Order of two Bloch levels at Γ in an orthorhombic lattice with space group Pba2

A particle in the infinite continuum has H = −∇² + V, with

V = −0.6 C₁ + 0.6 C₂ − C₃ − 0.6 C₄
C₁ = cos z
C₂ = sin z
C₃ = cos x cos y cos z
C₄ = sin 2x sin y

The coordinates are the phases bᵢ·r of the cell's reciprocal basis, so ∇² = ∂x² + 1.5∂y² + 2∂z², with energies in units of ħ²b₁²/2m. Reciprocal vectors G = (h, j, l) have integer entries, and |G|² = h² + 1.5j² + 2l².

At Bloch vector k = (0, 0, 0), sector A is even under (x, y, z) → (−x + π, y + π, z), and odd under (x + π, −y + π, z). Sector B is odd under (−x + π, y + π, z) and (x + π, −y + π, z). Bound their lowest levels, E_A and E_B, and Δ = E_B − E_A.

Bounds are rounded outwards (lower ones down, upper ones up). Percentages, and bounds on Δ for this V, come from the printed numbers.

Term by term V ≥ −(0.6×1 + 0.6×1 + 1×1 + 0.6×1) = −2.8, and subdividing the cell proves V ≥ v = −1.74.

Sector A has symmetrized waves of kinetic energy 1, 2.5, 3, …, of which eleven are needed.

function | kinetic energy t | mean square
f₁ = sin x | 1 | 1/2
f₂ = cos x sin y | 2.5 | 1/4
f₃ = sin x sin z | 3 | 1/4
f₄ = sin x cos z | 3 | 1/4
f₅ = cos x sin y sin z | 4.5 | 1/8
f₆ = sin 2x cos y cos z | 7.5 | 1/8
f₇ = sin x sin 2z | 9 | 1/4
f₈ = sin x cos 2z | 9 | 1/4
f₉ = cos 3x sin y | 10.5 | 1/4
f₁₀ = cos 3x sin y sin z | 12.5 | 1/8
f₁₁ = sin 2x cos y sin 2z | 13.5 | 1/8

C₁f₁ = f₄
C₂f₁ = f₃
C₃f₁ = (1/2) f₆
C₄f₁ = (1/2) f₂ − (1/2) f₉
Vf₁ = −0.3 f₂ + 0.6 f₃ − 0.6 f₄ − 0.5 f₆ + 0.3 f₉
C₁f₃ = (1/2) f₇
C₂f₃ = (1/2) f₁ − (1/2) f₈
C₃f₃ = (1/4) f₁₁
C₄f₃ = (1/2) f₅ − (1/2) f₁₀
Vf₃ = 0.3 f₁ − 0.3 f₅ − 0.3 f₇ − 0.3 f₈ + 0.3 f₁₀ − 0.25 f₁₁

So f₁ has energy θ = 1, and squared couplings (after normalization) w₂ = 0.3²/2 = 0.045, w₃ = 0.6²/2 = 0.18, w₄ = 0.6²/2 = 0.18, w₆ = 0.5²/4 = 0.0625 and w₉ = 0.3²/2 = 0.045. Orthogonal to f₁ and f₃, H ≥ t + v ≥ 2.5 − 1.74 = 0.76. So E = 0.499 is a lower bound if the Schur complement of H − E on f₁ and f₃ is nonnegative. Each other function lowers that by at most the product of its couplings over t + v − E, which leaves 1/2 × [[a, b], [b, c]], with
a = 0.501 − 0.045/0.261 − 0.18/0.761 − 0.0625/5.261 − 0.045/8.261 ≥ 0.0747
c = 1.2505 − 0.0225/2.261 − 0.09/6.761 − 0.0225/10.261 − 0.015625/11.261 ≥ 1.2236
b = 0.3
As a > 0 and ac ≥ b², E_A ≥ 0.499. From above, f₁ + u f₃ has energy (1 + 0.6 u + 1.5 u²)/(1 + 0.5 u²), and u = −0.29 gives E_A ≤ 0.914.

Sector B starts at t = 1, 1.5, 2.5, …, of which 15 are needed.

function | t | mean square
g₁ = cos x | 1 | 1/2
g₂ = cos y | 1.5 | 1/2
g₃ = sin x sin y | 2.5 | 1/4
g₄ = cos x cos z | 3 | 1/4
g₅ = cos x sin z | 3 | 1/4
g₆ = cos y cos z | 3.5 | 1/4
g₇ = sin x sin y cos z | 4.5 | 1/8
g₈ = cos 2x cos y | 5.5 | 1/4
g₉ = cos 2x cos y cos z | 7.5 | 1/8
g₁₀ = cos x cos 2z | 9 | 1/4
g₁₁ = cos x sin 2z | 9 | 1/4
g₁₂ = cos y cos 2z | 9.5 | 1/4
g₁₃ = sin 3x sin y | 10.5 | 1/4
g₁₄ = sin 3x sin y cos z | 12.5 | 1/8
g₁₅ = cos 2x cos y cos 2z | 13.5 | 1/8

C₁g₁ = g₄
C₂g₁ = g₅
C₃g₁ = (1/2) g₆ + (1/2) g₉
C₄g₁ = (1/2) g₃ + (1/2) g₁₃
Vg₁ = −0.3 g₃ − 0.6 g₄ + 0.6 g₅ − 0.5 g₆ − 0.5 g₉ − 0.3 g₁₃
C₁g₄ = (1/2) g₁ + (1/2) g₁₀
C₂g₄ = (1/2) g₁₁
C₃g₄ = (1/4) g₂ + (1/4) g₈ + (1/4) g₁₂ + (1/4) g₁₅
C₄g₄ = (1/2) g₇ + (1/2) g₁₄
Vg₄ = −0.3 g₁ − 0.25 g₂ − 0.3 g₇ − 0.25 g₈ − 0.3 g₁₀ + 0.3 g₁₁ − 0.25 g₁₂ − 0.3 g₁₄ − 0.25 g₁₅

Here θ = 1, and w₃ = 0.3²/2 = 0.045, w₄ = 0.6²/2 = 0.18, w₅ = 0.6²/2 = 0.18, w₆ = 0.5²/2 = 0.125, w₉ = 0.5²/4 = 0.0625 and w₁₃ = 0.3²/2 = 0.045. Keeping g₁ and g₄, with E = −0.29 below 1.5 − 1.74:
a = 1.29 − 0.045/1.05 − 0.18/1.55 − 0.125/2.05 − 0.0625/6.05 − 0.045/9.05 ≥ 1.054
c = 1.645 − 0.0625/0.05 − 0.0225/3.05 − 0.03125/4.05 − 0.09/7.55 − 0.03125/8.05 − 0.0225/11.05 − 0.015625/12.05 ≥ 0.36
b = −0.3
As a > 0 and ac ≥ b², E_B ≥ −0.29. From above, g₁ + u g₄ has energy (1 − 0.6 u + 1.5 u²)/(1 + 0.5 u²), and u = 0.29 gives E_B ≤ 0.92.

So far −1.204 ≤ Δ ≤ 0.421, which leaves the order open. Now let P project on a sector's n functions of least kinetic energy, listed above or not. Ritz's upper bound ignores the rest. Schur's lower bound keeps the couplings to them, but lowers V to −1.74 among them. Aronszajn's lowers W = V + 1.74 ≥ 0 to WP(PWP)⁻¹PW, and also bounds the second level, which Temple's inequality needs.

sector | n | Ritz (upper) | Schur | Aronszajn | Temple | (upper − best lower)/splitting | time
A | 1 | 1.00 | 0.42 | 0.51 | no bound | 729% | 4 ms
A | 4 | 0.810 | 0.779 | 0.781 | 0.703 | 43% | 3 ms
A | 9 | 0.804 | 0.783 | 0.784 | 0.724 | 30% | 4 ms
A | 22 | 0.78880 | 0.78785 | 0.78787 | 0.78244 | 1.4% | 5 ms
A | 50 | 0.7879879 | 0.7879792 | 0.7879793 | 0.7878683 | 0.013% | 10 ms
A | 120 | 0.78797983 | 0.78797982 | 0.78797982 | 0.78797975 | 1.5×10⁻⁵% | 28 ms
B | 1 | 1.00 | −0.25 | −0.25 | no bound | 1861% | 4 ms
B | 3 | 0.98 | 0.36 | 0.50 | −9.18 | 715% | 4 ms
B | 7 | 0.744 | 0.712 | 0.714 | 0.450 | 45% | 4 ms
B | 18 | 0.7282 | 0.7194 | 0.7196 | 0.6027 | 13% | 5 ms
B | 41 | 0.720844 | 0.720804 | 0.720805 | 0.719642 | 0.058% | 8 ms
B | 93 | 0.72080839 | 0.72080777 | 0.72080777 | 0.72077728 | 0.00092% | 21 ms

Hence −0.06717206 ≤ Δ ≤ −0.06717143, and B is lower. Among all the levels at this k (uncertified), E_A is band 3 and E_B is band 2.

First-order perturbation theory gives Δ = 0, missing the splitting. Second order gives 1 − 0.045/1.5 − 0.36/2 − 0.0625/6.5 − 0.045/9.5 ≈ 0.77565 for A, which is provably too low, by about 18% of |Δ|. For B it gives 1 − 0.045/1.5 − 0.36/2 − 0.125/2.5 − 0.0625/6.5 − 0.045/9.5 ≈ 0.72565, which is provably too high, by about 7.2% of |Δ|.

With λV in place of V, the two unrounded second-order sums predict Δ ≈ −0.05 λ².

λ | predicted | certified Δ
−1 | −0.0500 | [−0.0672, −0.0671]
0.25 | −0.00313 | [−0.00324, −0.00323]
0.5 | −0.0125 | [−0.0141, −0.0140]
1 | −0.0500 | [−0.0672, −0.0671]
2 | −0.200 | [−0.277, −0.276]
4 | −0.800 | [−0.729, −0.728]